The best order of 7 unequal line charges in a linear harmonic trap

7 classical particles move on the x axis: 2 of kind A (charge q = 2, trap energy x²), 2 of kind B (charge q = 3, trap energy 1.5x²), 2 of kind C (charge q = 4, trap energy 2x²) and 1 of kind D (charge q = 9, trap energy 4.5x²). A pair at distance r adds −qq′ ln r. Find the order in the ground state, and enclose its energy E₀.

Bounds, including the cost of other orders, are rounded outwards (lower ones down, upper ones up), and the closest rival's energy down and its slack up. Percentages come from the printed bounds.

Clusters first. Write each trap energy as kx²/2. The k total 27, so Lagrange's identity bounds the trap energy below by Σ_pairs kk′r²/54, and each pair can be minimized alone.
pair | number | energy | best r | minimum
AA | 1 | (2/27)r² − 4 ln r | 5.196 | −4.5917
AB | 4 | (1/9)r² − 6 ln r | 5.196 | −6.8875
AC | 4 | (4/27)r² − 8 ln r | 5.196 | −9.1833
AD | 2 | (1/3)r² − 18 ln r | 5.196 | −20.6625
BB | 1 | (1/6)r² − 9 ln r | 5.196 | −10.3313
BC | 4 | (2/9)r² − 12 ln r | 5.196 | −13.7750
BD | 2 | (1/2)r² − 27 ln r | 5.196 | −30.9938
CC | 1 | (8/27)r² − 16 ln r | 5.196 | −18.3667
CD | 2 | (2/3)r² − 36 ln r | 5.196 | −41.3251
So E₀ ≥ −338.64. The sum of a triple's three such pair energies has the minimum (certified as below) ABA −16.662 (×2), ACA −21.031 (×2), ADA −43.442 (×1), ABB −21.808 (×2), ACB −27.209 (×8), ADB −55.031 (×4), ACC −33.490 (×2), ADC −66.719 (×4), BCB −34.255 (×2), BDB −67.322 (×1), BCC −41.440 (×2), BDC −79.751 (×4), CDC −92.953 (×1). Each pair lies in 5 triples, and dividing the total by 5 gives E₀ ≥ −312.96. The 35 clusters of 4, divided by 10, give −293.80. The 21 clusters of 5, divided by 10, give −280.24.

In a fixed order each pair energy is convex in x′ − x, so it lies above its tangent at trial positions, a constant force qq′/r. The particles then decouple. With G the net force on one from the others, minimizing kx²/2 − Gx gives E ≥ E_trial − Σ (kx − G)²/(2k) for that whole order. Take ABCDCBA at −5.77, −4.27, −2.57, 0, 2.57, 4.27, 5.77. For each later particle, a row gives the distance, the pair energy and the force on that particle.
A₁ | 1.5, −2.4328, 4 | 3.2, −9.3052, 2.5 | 5.77, −31.5481, 3.12 | 8.34, −16.9685, 0.959 | 10.04, −13.8395, 0.598 | 11.54, −9.7833, 0.347
B₂ | 1.7, −6.3675, 7.059 | 4.27, −39.1936, 6.323 | 6.84, −23.0735, 1.754 | 8.54, −19.3028, 1.054 | 10.04, −13.8395, 0.598
C₃ | 2.57, −33.9806, 14.008 | 5.14, −26.1928, 3.113 | 6.84, −23.0735, 1.754 | 8.34, −16.9685, 0.959
D₄ | 2.57, −33.9806, 14.008 | 4.27, −39.1936, 6.323 | 5.77, −31.5481, 3.12
C₅ | 1.7, −6.3675, 7.059 | 3.2, −9.3052, 2.5
B₆ | 1.5, −2.4328, 4
particle | G | kx | slack
A₁ | −11.524 | −11.54 | 6.4×10⁻⁵
B₂ | −12.788 | −12.81 | 8.1×10⁻⁵
C₃ | −10.275 | −10.28 | 3.1×10⁻⁶
D₄ | 0 | 0 | 0
C₅ | 10.275 | 10.28 | 3.1×10⁻⁶
B₆ | 12.788 | 12.81 | 8.1×10⁻⁵
A₇ | 11.524 | 11.54 | 6.4×10⁻⁵
The rows' pair energies sum to −83.8774 − 101.7769 − 100.2154 − 104.7223 − 15.6727 − 2.4328, and the trap adds 147.7041. The minimum for ABCDCBA is therefore in [−260.9937, −260.9933].

trial for ABCDCBA | lower | upper | gap/(Σ_pairs qq′)
equal spacing 1.9 from −5.7, matched to the equilibrium | −283 | −253 | 10%
equilibrium rounded to 0.1 | −261.020 | −260.973 | 0.016%
equilibrium rounded to 0.01 | −260.99367 | −260.99335 | 0.00011%
equilibrium rounded to 0.001 | −260.9935055 | −260.9935028 | 9.2×10⁻⁷%
Here Σ_pairs qq′ = 295. Measured from the final upper bound, the cluster bounds leave 26%, 18%, 11% and 6.5%.

The closest rival, ABCDBCA, taken at −5.77, −4.27, −2.57, 0, 2.35, 4.03, 5.74, has the unbalanced forces 0.018, 0.023, 0.005, −0.108, 0.064, −0.036, 0.014, so it can't go below its energy less its slack, −260.882 − 0.002 = −260.884. Certifying all 318 orders (up to reflection) at their equilibria, in interval arithmetic, took 0.6 s. The table has the lowest 14 and the highest two.
rank | order | spacings | E, at least
1 | ABCDCBA | 1.50, 1.70, 2.57, 2.57, 1.70, 1.50 | −260.9935039
2 | ABCDBCA | 1.50, 1.70, 2.57, 2.36, 1.68, 1.71 | −260.883
3 | ABBDCCA | 1.49, 1.51, 2.38, 2.55, 1.87, 1.72 | −260.873
4 | ACBDBCA | 1.71, 1.67, 2.35, 2.35, 1.67, 1.71 | −260.771
5 | ABCDCAB | 1.50, 1.70, 2.57, 2.56, 1.46, 1.42 | −260.763
6 | AACDCBB | 1.27, 1.51, 2.60, 2.54, 1.65, 1.65 | −260.757
7 | AACDBCB | 1.27, 1.51, 2.59, 2.33, 1.63, 1.86 | −260.678
8 | ABCDACB | 1.50, 1.70, 2.56, 2.12, 1.44, 1.86 | −260.663
9 | AABDCCB | 1.26, 1.32, 2.41, 2.53, 1.82, 1.86 | −260.661
10 | ACBDCAB | 1.71, 1.67, 2.36, 2.56, 1.46, 1.42 | −260.652
11 | ACCDBAB | 1.72, 1.87, 2.55, 2.37, 1.28, 1.41 | −260.633
12 | ACADCBB | 1.71, 1.47, 2.15, 2.54, 1.65, 1.64 | −260.611
13 | ABADCCB | 1.49, 1.31, 2.17, 2.53, 1.82, 1.86 | −260.609
14 | ACCDABB | 1.72, 1.87, 2.55, 2.13, 1.27, 1.64 | −260.599
317 | CCAABBD | 1.96, 1.31, 0.92, 1.08, 1.32, 2.40 | −255.51
318 | CCBAABD | 1.96, 1.52, 1.09, 0.91, 1.12, 2.39 | −255.48
The first equilibrium's energy is at most −260.9935038. So −260.9935039 ≤ E₀ ≤ −260.9935038, and the ground state is ABCDCBA. Any inequivalent order costs at least 0.11 more, about 0.037% of Σ_pairs qq′.